From DQ towards DQG, one inequality at a time: the fulvene radical anion (C₆H₆⁻), (9e, 8o)

The model geometry is planar C2v, with these bond lengths in Å: C1–C2 1.38; C2–C3, C2–C6 1.43; C3–C4, C5–C6 1.38; C4–C5 1.41; C1–H1, C1–H2 1.08; C3–H3, C6–H6 1.08; C4–H4, C5–H5 1.09. Angles: C3–C2–C1 127°, H1–C1–C2 122°, H3–C3–C2 125°, H4–C4–C3 126°. H is the Coulomb Hamiltonian of 9 electrons in the 8 natural orbitals of a ²B₁ CASSCF/6-31G solution, with 17 inner orbitals (10 a₁, 7 b₂) kept full. This finite model is defined by its integrals in double precision, and its lower bounds say nothing about the continuum.

Orbitals (C2v labels; main atomic weights):
1 (a₁): σ(C1–C2); C1 2p 38%, C2 2p 36%
2 (b₁): π(C–C); C4/C5 2p 42%, C3/C6 2p 36%
3 (b₁): π(C1–C2, C4–C5); C4/C5 2p 37%, C2 2p 32%, C1 2p 29%
4 (a₂): π(C3–C4, C5–C6); C3/C6 2p 69%, C4/C5 2p 30%
5 (b₁): mixed π; C1 2p 54%, C3/C6 2p 24%
6 (a₂): π*(C–C); C4/C5 2p 69%, C3/C6 2p 30%
7 (b₁): π*(C–C); C2 2p 45%, C3/C6 2p 37%
8 (a₁): σ*(C1–C2); C2 2p 27%, C1 2p 26%, C1 2s 23%

The determinant Φ with occupations |22221000⟩ and unpaired spins up lies at −230.5178 hartree. E is H's lowest doublet eigenvalue, in millihartree (mEh) from there, and −E will be called the correlation energy. Starting from the DQ lower bound, how much does each short violated inequality of type G buy?

Energy bounds are rounded outwards (lower ones down, upper ones up). The gaps and percentages that follow come from the printed numbers.

⟨H⟩ is linear in the one- and two-electron density matrices (the moments), so its minimum under conditions that every state obeys is a lower bound, here certified in interval arithmetic. The minimizing moments are called the optimum. With annihilators a, occupations n = a†a and their total N, ⟨B†B⟩ ≥ 0 for any linear combination B of monomials aa (D), a†a† (Q) or a†a (G). With S_z = S = 1/2, the sum rules are ⟨X(N↑ − 5)⟩ = ⟨X(N↓ − 4)⟩ = ⟨XS₊⟩ = 0 for X = 1 or a†a.

Full CI (616 ²B₁ functions) gives a state Ψ with the leading weights |22221000⟩ 0.917, |22121010⟩ 0.014, |22201200⟩ 0.0077, |21212100⟩ 0.0061, |21211110⟩ 0.0052, |02221002⟩ 0.0039 and occupations 1.983, 1.972, 1.951, 1.947, 1.012, 0.059, 0.058, 0.017. Ψ proves E ≤ −78.43 and is numerically exact, so a lower bound's gap to that is its own slack. DQ gives E ≥ −342.3, a gap of 336% of the correlation energy, and DQG gives E ≥ −90.68 (16%, in 1.1 s). Each step below finds a few monomials that expose a violation in the last optimum, imposes the condition on all their combinations (a small block of its matrix), and minimizes again. Progress is given as a share of the way from DQ to DQG. Moments are uncertified, and those of the DQ optimum include the occupations 1.651, 1.538, 1.473, 1.370, 1.200, 0.921, 0.498, 0.349.

Step 1. The optimum violates G on orbitals 6 [π*(C–C)] and 8 [σ*(C1–C2)]. For B = a†₆↑a₈↓, B†B = (1−n₆↑)n₈↓ = n₈↓ − n₆↑n₈↓ has the mean 0.008 in Ψ, but −0.139 in that optimum. Then E ≥ −342.3, with no visible gain.

Step 2. The optimum violates G on orbitals 2 [π(C–C)], 3 [π(C1–C2, C4–C5)] and 8 [σ*(C1–C2)]. Take B₁ = a†₃↑a₈↓ and B₂ = a†₂↑a₈↓.
rounded mean of | Ψ | after step 1
B₁†B₁ = (1−n₃↑)n₈↓ = n₈↓ − n₃↑n₈↓ | 0.0013 | −0.0161
B₂†B₂ = (1−n₂↑)n₈↓ = n₈↓ − n₂↑n₈↓ | 0.0004 | −0.0543
B₁†B₂ = −n₈↓a†₂↑a₃↑ | 0.0006 | 0.1703
The last column's −0.0543 for B₂ is already impossible, and the cross term makes it worse. For B = B₁ − B₂, ⟨B†B⟩ = −0.0161 − 0.0543 − 2×0.1703 = −0.4110, against 0.0005 in Ψ. Then E ≥ −340.6, up by 1.7, and 0.7% of the way.

Step 3. The optimum violates G on orbitals 1 [σ(C1–C2)], 4 [π(C3–C4, C5–C6)], 6 [π*(C–C)] and 8 [σ*(C1–C2)]. Take B₁ = a†₈↑a₄↓ and B₂ = a†₁↑a₆↓.
rounded mean of | Ψ | after step 2
B₁†B₁ = n₄↓(1−n₈↑) = n₄↓ − n₄↓n₈↑ | 0.965 | 0.440
B₂†B₂ = (1−n₁↑)n₆↓ = n₆↓ − n₁↑n₆↓ | 0.000 | 0.036
B₁†B₂ = a†₄↓a₈↑a†₁↑a₆↓ = a†₁↑a†₄↓a₈↑a₆↓ | −0.003 | −0.315
For B = B₁ + 2B₂, the last column gives ⟨B†B⟩ = 0.440 + 4×0.036 − 4×0.315 = −0.676, against 0.953 in Ψ. Then E ≥ −340.5, up by 0.1, and 0.7% of the way.

Step 4. The optimum violates G on orbitals 1 [σ(C1–C2)], 2 [π(C–C)] and 3 [π(C1–C2, C4–C5)]. Take B₁ = a†₁↑a₃↓ and B₂ = a†₁↑a₂↓.
rounded mean of | Ψ | after step 3
B₁†B₁ = (1−n₁↑)n₃↓ = n₃↓ − n₁↑n₃↓ | 0.005 | −0.037
B₂†B₂ = (1−n₁↑)n₂↓ = n₂↓ − n₁↑n₂↓ | 0.008 | −0.069
B₁†B₂ = (1 − n₁↑)a†₃↓a₂↓ | −0.001 | 0.204
The last column's −0.069 for B₂ is already impossible, and the cross term makes it worse. For B = B₁ − B₂, ⟨B†B⟩ = −0.037 − 0.069 − 2×0.204 = −0.514, against 0.015 in Ψ. Then E ≥ −340.1, up by 0.4, and 0.9% of the way.

Step 5. The optimum violates G on orbitals 2 [π(C–C)], 3 [π(C1–C2, C4–C5)] and 8 [σ*(C1–C2)]. Take B₁ = a†₃↓a₈↑ and B₂ = a†₂↓a₈↑.
rounded mean of | Ψ | after step 4
B₁†B₁ = (1−n₃↓)n₈↑ = n₈↑ − n₃↓n₈↑ | 0.003 | 0.009
B₂†B₂ = (1−n₂↓)n₈↑ = n₈↑ − n₂↓n₈↑ | 0.001 | −0.025
B₁†B₂ = −n₈↑a†₂↓a₃↓ | 0.001 | 0.185
The last column's −0.025 for B₂ is already impossible, and the cross term makes it worse. For B = B₁ − B₂, ⟨B†B⟩ = 0.009 − 0.025 − 2×0.185 = −0.386, against 0.002 in Ψ. Then E ≥ −339.8, up by 0.3, and 1.0% of the way.

Step 6. The optimum violates G on orbitals 6 [π*(C–C)] and 8 [σ*(C1–C2)]. For B = a†₆↓a₈↑, B†B = (1−n₆↓)n₈↑ = n₈↑ − n₆↓n₈↑ has the mean 0.009 in Ψ, but −0.115 in that optimum. Then E ≥ −339.4, up by 0.4, and 1.2% of the way.

Step 7. The optimum violates G on orbitals 1 [σ(C1–C2)], 4 [π(C3–C4, C5–C6)] and 8 [σ*(C1–C2)]. Take B₁ = a†₄↓a₁↑ and B₂ = a†₄↓a₈↑.
rounded mean of | Ψ | after step 6
B₁†B₁ = n₁↑(1−n₄↓) = n₁↑ − n₁↑n₄↓ | 0.025 | 0.191
B₂†B₂ = (1−n₄↓)n₈↑ = n₈↑ − n₄↓n₈↑ | 0.000 | −0.004
B₁†B₂ = (1 − n₄↓)a†₁↑a₈↑ | 0.000 | −0.216
The last column's −0.004 for B₂ is already impossible, and the cross term makes it worse. For B = B₁ + B₂, ⟨B†B⟩ = 0.191 − 0.004 − 2×0.216 = −0.245, against 0.025 in Ψ. Then E ≥ −339.1, up by 0.3, and 1.3% of the way.

Step 8. The optimum violates G on orbitals 4 [π(C3–C4, C5–C6)], 6 [π*(C–C)] and 8 [σ*(C1–C2)]. Take B₁ = a†₆↑a₈↓ and B₂ = a†₄↑a₈↓.
rounded mean of | Ψ | after step 7
B₁†B₁ = (1−n₆↑)n₈↓ = n₈↓ − n₆↑n₈↓ | 0.008 | 0.000
B₂†B₂ = (1−n₄↑)n₈↓ = n₈↓ − n₄↑n₈↓ | 0.000 | −0.071
B₁†B₂ = −n₈↓a†₄↑a₆↑ | 0.000 | 0.206
The last column's −0.071 for B₂ is already impossible, and the cross term makes it worse. For B = B₁ − B₂, ⟨B†B⟩ = 0.000 − 0.071 − 2×0.206 = −0.483, against 0.008 in Ψ. Then E ≥ −336.2, up by 2.9, and 2.4% of the way.

Step 9. The optimum violates G on orbitals 5 [mixed π], 7 [π*(C–C)] and 8 [σ*(C1–C2)]. Take B₁ = a†₇↑a₈↓ and B₂ = a†₅↑a₈↓.
rounded mean of | Ψ | after step 8
B₁†B₁ = (1−n₇↑)n₈↓ = n₈↓ − n₇↑n₈↓ | 0.006 | 0.018
B₂†B₂ = (1−n₅↑)n₈↓ = n₈↓ − n₅↑n₈↓ | 0.000 | −0.056
B₁†B₂ = −n₈↓a†₅↑a₇↑ | 0.000 | −0.176
The last column's −0.056 for B₂ is already impossible, and the cross term makes it worse. For B = B₁ + B₂, ⟨B†B⟩ = 0.018 − 0.056 − 2×0.176 = −0.390, against 0.006 in Ψ. Then E ≥ −329.6, up by 6.6, and 5.0% of the way.

Step 10. The optimum violates G on orbitals 1 [σ(C1–C2)] and 6 [π*(C–C)]. For B = a†₁↓a₆↑, B†B = (1−n₁↓)n₆↑ = n₆↑ − n₁↓n₆↑ has the rounded mean 0.000 in Ψ, but −0.190 in that optimum. Then E ≥ −329.4, up by 0.2, and 5.1% of the way.

Some later steps, taken in the same way:
step | type | the block's lowest eigenvalue | E ≥ | of the way | gap over −E
15 | G | −0.10 | −328.5 | 5.5% | 319%
20 | G | −0.080 | −322.3 | 7.9% | 311%
30 | G | −0.095 | −317.4 | 9.9% | 305%
40 | G | −0.048 | −313.6 | 11% | 300%

At step 10, withdrawing the block of step 1, 2, 3, 4, 5, 6, 7, 8, 9 or 10 would cost under 0.1, 11.6, 0.7, 0.9, 0.9, 0.5, 0.3, 9.7, 6.8 or 0.2 mEh. After step 40, the whole matrix still has an eigenvalue of −1.1 in G.